Is the CCSD density matrix that of any state? Chlorobenzene (C₆H₅Cl) with C1–Cl at 2.5 Å, (8e, 8o)

The model geometry is planar C2v, with these bond lengths in Å: C1–Cl 1.73; C1–C2, C1–C6 1.39; C2–C3, C5–C6 1.38; C3–C4, C4–C5 1.38; C2–H1, C6–H5 1.08; C3–H2, C5–H4 1.08; C4–H3 1.08. Angles: C6–C1–C2 121°, C3–C2–C1 119°, H1–C2–C1 120°, H2–C3–C2 119°. From there C1–Cl is set to 2.5 Å, the pieces moving rigidly. H is the Coulomb Hamiltonian of 8 electrons in the 8 natural orbitals of a ¹A₁ CASSCF/6-31G solution, with 25 inner orbitals (14 a₁, 2 b₁, 9 b₂) kept full. This finite model is defined by its integrals in double precision, and its lower bounds say nothing about the continuum.

Orbitals (C2v labels; main atomic weights):
1 (b₁): π(C–C); C3/C5 2p 36%, C2/C6 2p 30%, C4 2p 20%
2 (a₂): π(C2–C3, C5–C6); C2/C6 2p 51%, C3/C5 2p 49%
3 (b₁): π(C–C); C1 2p 38%, C4 2p 30%, C2/C6 2p 19%
4 (a₁): σ(C1–Cl); Cl 3p 63%, C1 2p 28%
5 (a₁): σ*(C1–Cl); C1 2p 45%, Cl 3p 37%
6 (b₁): π*(C–C); C1 2p 35%, C4 2p 31%, C2/C6 2p 21%
7 (a₂): π*(C2–C3, C5–C6); C3/C5 2p 50%, C2/C6 2p 50%
8 (b₁): π*(C–C); C3/C5 2p 37%, C2/C6 2p 30%, C4 2p 20%

The determinant Φ with occupations |22220000⟩ lies at −689.4141 hartree. E is H's lowest singlet eigenvalue, in millihartree (mEh) from there, and −E will be called the correlation energy. Which positivity conditions do the CCSD moments break, and does that take the CCSD energy below E?

Energy bounds are rounded outwards (lower ones down, upper ones up), and the Hartree–Fock, MP2, CCSD and CCSD(T) energies towards E. The bounds' gaps, and the percentages that follow, come from the printed numbers.

⟨H⟩ is linear in the one- and two-electron density matrices (the moments), so its minimum under conditions that every state obeys is a lower bound, here certified in interval arithmetic. The minimizing moments are called the optimum. With annihilators a, occupations n = a†a and their total N, ⟨B†B⟩ ≥ 0 for any linear combination B of monomials aa (D), a†a† (Q) or a†a (G). For aaa (T1) or a†aa (T2), the three-electron terms cancel in ⟨B†B + BB†⟩ ≥ 0. The moments are spin-invariant, and obey the sum rules ⟨X(N − 8)⟩ = ⟨XS_z⟩ = 0 for X = 1 or a†a.

Full CI (492 ¹A₁ functions) gives a state Ψ with the leading weights |22220000⟩ 0.801, |22202000⟩ 0.072, |21120110⟩ 0.029, |22020200⟩ 0.021, |20220020⟩ 0.020, |11220011⟩ 0.012. Ψ proves E ≤ −132.559 and is numerically exact, so a lower bound's gap to that is its own slack. MP2, CCSD (iterated from the CISD amplitudes) and CCSD(T) are floating-point values for the same H, on the restricted Hartree–Fock solution that Φ relaxes to. Its HOMO–LUMO gap is 0.42 hartree. In mEh from Φ, it lies at −2.710, MP2 at −79.235, CCSD at −130.832 and CCSD(T) at −132.555.

The CCSD moments are symmetrized matrix elements between its left (Λ) and right states. They obey the sum rules and give its energy, but since the two states differ, squares need not be positive. Like the optima, they are uncertified. In this selection, n with no arrow counts both spins, and S is an orbital's spin.
rounded mean of | Ψ | CCSD | DQG+T1+T2 | DQG
n₁ | 1.957 | 1.957 | 1.956 | 1.945
n₂ | 1.899 | 1.898 | 1.896 | 1.884
n₃ | 1.890 | 1.891 | 1.886 | 1.869
n₄ | 1.825 | 1.829 | 1.824 | 1.818
n₅ | 0.176 | 0.172 | 0.177 | 0.195
n₆ | 0.111 | 0.110 | 0.114 | 0.123
n₇ | 0.102 | 0.103 | 0.105 | 0.113
n₈ | 0.040 | 0.040 | 0.041 | 0.053
a†₅↑a†₅↓a₄↓a₄↑ | −0.273 | −0.272 | −0.272 | −0.276
a†₆↑a†₆↓a₃↓a₃↑ | −0.150 | −0.155 | −0.151 | −0.141
a†₇↑a†₇↓a₂↓a₂↑ | −0.149 | −0.154 | −0.149 | −0.142
S₃·S₇ | −0.023 | −0.022 | −0.023 | −0.027
S₂·S₆ | −0.023 | −0.022 | −0.023 | −0.026

An eigenvalue is the least value of a condition's mean square over B with coefficients of norm 1. For the CCSD moments:
condition | eigenvalue | its operator B
D | −0.00096 | 0.79 a₆↓a₆↑ − 0.53 a₇↓a₇↑ − 0.24 a₅↓a₅↑ + 0.11 a₃↓a₃↑ − 0.10 a₈↓a₆↑ + …
Q | −0.0010 | 0.79 a†₃↑a†₃↓ − 0.49 a†₂↑a†₂↓ − 0.29 a†₄↑a†₄↓ + 0.12 a†₆↑a†₆↓ − 0.10 a†₁↑a†₃↓ + …
G | −0.0016 | 0.51 a†₃↑a₆↑ + 0.51 a†₃↓a₆↓ + 0.43 a†₄↑a₅↑ + 0.43 a†₄↓a₅↓ − 0.14 a†₁↑a₆↑ + …
T1 | above −10⁻⁵ | –
T2 | −0.0026 | 0.54 n₅↑a₄↑ + 0.50 n₅↓a₄↑ − 0.39 a†₄↓a₅↓a₅↑ − 0.35 n₄↓a₄↑ + 0.13 a†₄↓a₅↓a₄↑ + …

CCSD violates D, for example on orbitals 2 [π(C2–C3, C5–C6)], 3 [π(C–C)], 6 [π*(C–C)] and 7 [π*(C2–C3, C5–C6)]. Take B₁ = a₃↓a₂↑, B₂ = a₃↑a₂↓ and B₃ = a₇↓a₆↑.
rounded mean of | Ψ | CCSD
B₁†B₁ = n₂↑n₃↓ | 0.9069 | 0.9050
B₂†B₂ = n₂↓n₃↑ | 0.9069 | 0.9050
B₃†B₃ = n₆↑n₇↓ | 0.0126 | 0.0106
B₁†B₂ = a†₂↑a†₃↓a₃↑a₂↓ | −0.0043 | −0.0050
B₁†B₃ = a†₂↑a†₃↓a₇↓a₆↑ | 0.0970 | 0.0969
B₂†B₃ = a†₂↓a†₃↑a₇↓a₆↑ | −0.0212 | −0.0249
For B = 3B₁ − B₂ − 26B₃, the last column gives ⟨B†B⟩ = 9×0.9050 + 0.9050 + 676×0.0106 + 6×0.0050 − 156×0.0969 − 52×0.0249 = −0.1656, against 1.3780 in Ψ.

CCSD violates Q, for example on orbitals 2 [π(C2–C3, C5–C6)], 3 [π(C–C)], 6 [π*(C–C)] and 7 [π*(C2–C3, C5–C6)]. Take B₁ = a†₆↑a†₇↓, B₂ = a†₆↓a†₇↑ and B₃ = a†₂↑a†₃↓.
rounded mean of | Ψ | CCSD
B₁†B₁ = (1−n₆↑)(1−n₇↓) = 1 − n₆↑ − n₇↓ + n₆↑n₇↓ | 0.9061 | 0.9041
B₂†B₂ = (1−n₆↓)(1−n₇↑) = 1 − n₆↓ − n₇↑ + n₆↓n₇↑ | 0.9061 | 0.9041
B₃†B₃ = (1−n₂↑)(1−n₃↓) = 1 − n₂↑ − n₃↓ + n₂↑n₃↓ | 0.0126 | 0.0106
B₁†B₂ = a₇↓a₆↑a†₆↓a†₇↑ = a†₆↓a†₇↑a₇↓a₆↑ | −0.0043 | −0.0050
B₁†B₃ = a₇↓a₆↑a†₂↑a†₃↓ = a†₂↑a†₃↓a₇↓a₆↑ | 0.0970 | 0.0969
B₂†B₃ = a₇↑a₆↓a†₂↑a†₃↓ = a†₂↑a†₃↓a₇↑a₆↓ | −0.0212 | −0.0249
For B = 3B₁ − B₂ − 26B₃, the last column gives ⟨B†B⟩ = 9×0.9041 + 0.9041 + 676×0.0106 + 6×0.0050 − 156×0.0969 − 52×0.0249 = −0.1746, against 1.3700 in Ψ.

CCSD violates G, for example on orbitals 2 [π(C2–C3, C5–C6)], 4 [σ(C1–Cl)], 5 [σ*(C1–Cl)] and 7 [π*(C2–C3, C5–C6)]. Take B₁ = a†₅↑a₂↑, B₂ = a†₅↓a₂↓ and B₃ = a†₄↑a₇↑.
rounded mean of | Ψ | CCSD
B₁†B₁ = n₂↑(1−n₅↑) = n₂↑ − n₂↑n₅↑ | 0.86638 | 0.86358
B₂†B₂ = n₂↓(1−n₅↓) = n₂↓ − n₂↓n₅↓ | 0.86638 | 0.86358
B₃†B₃ = (1−n₄↑)n₇↑ = n₇↑ − n₄↑n₇↑ | 0.00480 | 0.00034
B₁†B₂ = a†₂↑a₅↑a†₅↓a₂↓ = −a†₂↑a†₅↓a₅↑a₂↓ | 0.00024 | 0.00040
B₁†B₃ = a†₂↑a₅↑a†₄↑a₇↑ = a†₂↑a†₄↑a₇↑a₅↑ | −0.01321 | −0.01459
B₂†B₃ = a†₂↓a₅↓a†₄↑a₇↑ = a†₂↓a†₄↑a₇↑a₅↓ | −0.00928 | −0.01524
For B = B₁ + B₂ + 43B₃, the last column gives ⟨B†B⟩ = 0.86358 + 0.86358 + 1849×0.00034 + 2×0.00040 − 86×0.01459 − 86×0.01524 = −0.20876, against 8.67430 in Ψ.

The lower bounds L are:
conditions | L | gap over −E | seconds
DQ | −1001.342 | 655% | 0.07
DQG | −151.775 | 14% | 0.1
DQG+T1 | −139.474 | 5.2% | 0.3
DQG+T1+T2 | −133.657 | 0.83% | 1.3
Each comes with an identity ⟨H⟩ − L = a sum of squares, which holds for any moments that obey the sum rules. Split by condition, the certificates found give, in mEh:
certificate | moments | D | Q | G | T1 | T2 | rounding | ⟨H⟩ − L
DQ | Ψ | 434.655 | 434.127 | – | – | – | 0.001 | 868.783
DQ | CCSD | 436.148 | 434.363 | – | – | – | −0.001 | 870.510
DQG | Ψ | 3.928 | 1.729 | 13.558 | – | – | 0.001 | 19.216
DQG | CCSD | 3.617 | 1.674 | 15.653 | – | – | −0.001 | 20.943
DQG+T1 | Ψ | 0.554 | 0.156 | 2.570 | 3.635 | – | 0.000 | 6.915
DQG+T1 | CCSD | 0.357 | 0.202 | 3.995 | 4.089 | – | −0.001 | 8.642
DQG+T1+T2 | Ψ | 0.045 | 0.046 | 0.320 | 0.016 | 0.669 | 0.002 | 1.098
DQG+T1+T2 | CCSD | 0.005 | −0.012 | 0.799 | 0.019 | 2.014 | 0.000 | 2.825

CCSD is at least 1.727 mEh above E (about 1.3% of −E), although no state has its moments. CCSD(T) is at least 0.004 mEh above E (about 0.0030% of −E). MP2 is at least 53.324 mEh above E (about 40% of −E).